Temple's bound by hand for the lowest S level of charges −3, −1, +7 with masses 4, 1, ∞

Particles 1, 2 and 3 have charges −3, −1, +7 and masses 4, 1, ∞, and move in continuous space. With ħ = 1,
H = p₁²/8 + p₂²/2 − 21/r₁ − 7/r₂ + 3/r₁₂,
where r₁ and r₂ are measured from particle 3.
The S sector has L = 0 and even parity. Its continuum starts at E∞ = −882, the 1s energy of the pair (1, 3). Enclose its lowest level E₁ with a single exponential, relative to the binding energy B = E∞ − E₁.

Bounds are rounded outwards (lower ones down, upper ones up). Gaps and the final percentages come from the printed numbers.

The next level. Removing the positive term 3/r₁₂ lowers the first levels to −906.5 (1s1s), −888.125 (1s2s) and −884.7222… (1s3s). On 1s1s and 1s2s, r₁₂ has the matrix D ≈ [0.21527, −0.079610; −0.079610, 0.85739], and by Cauchy–Schwarz 1/r₁₂ is at least the operator that is D⁻¹ on them and 0 elsewhere (Bazley's projection). Adding 3D⁻¹ to their energies gives [−892.0685, 1.3400; 1.3400, −884.5016], with eigenvalues −892.299 and −884.271. 1s3s and the higher states stay put, so, rounding down, E₂ ≥ −884.73. With no level in between, (H − E₁)(H + 884.73) ≥ 0, which is Temple's E₁ ≥ ⟨H⟩ − σ²/(−884.73 − ⟨H⟩) for a state with ⟨H⟩ < −884.73 and variance σ².

An uncorrelated function. Take φ = exp(−84r₁ − 1.5r₂), with θᵢ the angle at particle i:
Hφ/φ = −883.125 − 5.5/r₂ + 3/r₁₂.
Here ⟨1/r₂⟩ = 1.5 and ⟨1/r₁₂⟩ = 92540/61731, so ⟨H⟩ ≈ −883.1250 − 8.2500 + 4.4973 = −886.8777, which rounds up to −886.877. Also ⟨1/r₁₂²⟩ ≈ 4.4812, ⟨1/r₂²⟩ = 4.5 and ⟨1/(r₂r₁₂)⟩ = 1582/361. The covariances of 1/r₂ and 1/r₁₂ are
[2.2500, 2.1336; 2.1336, 2.2339].
Weighted by the coefficients in Hφ/φ, the diagonal gives 68.06 + 20.11 and the cross terms −70.41, so σ² ≈ 17.76. Subtracting 17.76/2.147 gives −895.15 ≤ E₁ ≤ −886.877.

For scale, a separate calculation with 111 Hylleraas terms gives −890.0580 ≤ E₁ ≤ −890.0565, whose upper end gives B ≈ 8.06. These are several choices of exp(−αr₁ − βr₂ + γr₁₂), some tuned on a coarse grid:
choice | α, β, γ | E₁ ≤ | σ² | E₁ ≥ | gap/B
hydrogenic | 84, 7, 0 | −885.738 | 407 | −1290 | 50
tuned for ⟨H⟩ at γ = 0 | 84, 4, 0 | −890.04 | 32.63 | −896.19 | 0.76
tuned for Temple at γ = 0 | 84, 1.5, 0 | −886.877 | 17.76 | −895.15 | 1.0
tuned for ⟨H⟩ | 84, 4, 0 | −890.04 | 32.63 | −896.19 | 0.76
tuned for Temple | 84, 1.5, 0 | −886.877 | 17.76 | −895.15 | 1.0
exact cusps | 84, 7, 2.4 | −889.21 | 840 | −1077 | 23

One more term, ψ = (1 + t f) exp(−84r₁ − 1.5r₂), with t chosen for the lower bound:
f | t | E₁ ≤ | σ² | E₁ ≥ | gap/B
r₂ | −0.097 | −887.14 | 19.22 | −895.12 | 0.99
The table leaves out f = r₁₂, r₁₂², r₁r₂ cos θ₃, (r₁ − r₂)², r₁r₂, r₁, r₂² and (r₁₂ − r₂), each of which removes under 3% of the lower bound's error. For f = r₂, in Lehmann's form, E₁ ≥ −884.73 + ‖(H + 884.73)ψ‖²/⟨ψ|H + 884.73|ψ⟩ ≈ −884.73 − (22.37 + 19.94t + 5.526t²)/(2.148 + 1.790t − 0.1400t²), which at t = −0.097 is at least −895.12.

Measured from −890.0565, that function's upper bound is 36% of B higher and its lower bound 63% lower, against 200% without repulsion. Bazley's small matrix itself gives E₁ ≥ −892.30, which is 28% lower, and so beats every Temple bound from these one- and two-term functions.